Proving the ground-state spin of a seven-site cluster with 11 bonds as the repulsion varies

The seven sites have one orbital each, and the 11 bonds are 1–2–…–7, 1–7, 2–6, 2–7, 3–6 and 3–7. The Hamiltonian is H = −t Σ hᵢⱼ + U Σ nᵢ↑nᵢ↓ + V Σ (nᵢ − 1)(nⱼ − 1), where hᵢⱼ = Σσ (c†ᵢσ cⱼσ + h.c.) hops along a bond. Here t = 1 and V = 1.5 on the bonds, so energies are in units of t.

E(S) is the finite model's lowest energy with eight electrons and total spin S. Which spin is lowest at each point of 12 ≤ U ≤ 24?

Lower bounds are rounded down, intervals where the spin is proved are rounded inwards, and those that contain a crossing outwards. Percentages come from the printed intervals.

The one-electron levels are −3.489, −1.289, 0 (twice), 1, 1.778 and 2, so eight free electrons close a shell below a gap of 1.000. Values on a grid prove nothing in between, but each E is a minimum of functions linear in U, and so is concave. It therefore lies above the chord through any two lower bounds, between their points, and below the straight line ⟨H(U)⟩ of any one trial state, whose slope is that state's number of doubly occupied sites. The lower bounds below come from verified Cholesky factorizations (the numbers of multiplets are 490 for S = 0 and 588 for S = 1; 1.1 s in all), and the lines from the lowest state at each point, rounded upwards.

U | E(0) ≥ | line above E(0) | E(1) ≥ | line above E(1) | other spins ≥
12 | 7.6894 | −5.5966 + 1.1072U | 7.7294 | −5.4651 + 1.0996U | 7.9758
14 | 9.8688 | −5.1789 + 1.0749U | 9.8957 | −5.0717 + 1.0692U | 10.0735
16 | 11.9967 | −4.8761 + 1.0546U | 12.0133 | −4.7849 + 1.0499U | 12.1439
18 | 14.0917 | −4.6513 + 1.0413U | 14.0996 | −4.5706 + 1.0373U | 14.1969
20 | 16.1646 | −4.4797 + 1.0323U | 16.1648 | −4.4063 + 1.0286U | 16.2381
24 | 20.2690 | −4.2378 + 1.0212U | 20.2555 | −4.1736 + 1.0179U | 20.2981

The lines above E(0) from U = 16 and 18 meet at U ≈ 16.90226, at a height of 12.9490. The nearest rival chord, under E(1), is at 12.9545 there and clears both ends too, so S = 0 on that whole interval. Between U = 18 and 20, the chord under E(1) minus the line −4.6513 + 1.0413U above E(0) goes from 0.0075 to −0.0099, which gives S = 0 from 18 up to 18.86. Between U = 24 and 20, the chord under E(0) minus the line −4.1736 + 1.0179U above E(1) goes from 0.0130 to −0.0198, which gives S = 1 from 24 down to 22.42. The points were chosen one at a time, each near the middle of a stretch that was still open, skipping any where the two lowest E(S) nearly tie numerically at both ends. Using every interval's chords and the lines from its two ends, they decide this much:

point added | proved | share of the range left open
12 and 24 | S = 0 on (12, 12.62); S = 1 on (23.58, 24) | 91%
20 | S = 0 on (12, 12.75); S = 1 on (22.42, 24) | 81%
16 | S = 0 on (12, 13.09) and (15.04, 16.94); S = 1 on (22.42, 24) | 62%
18 | S = 0 on (12, 13.09) and (15.04, 18.86); S = 1 on (22.42, 24) | 46%
14 | S = 0 on (12, 18.86); S = 1 on (22.42, 24) | 30%

The singlet and the triplet cross somewhere in 18.86 ≤ U ≤ 22.42. At U = 20 their lines' slopes are 1.0323 and 1.0286, so raising U favours the triplet.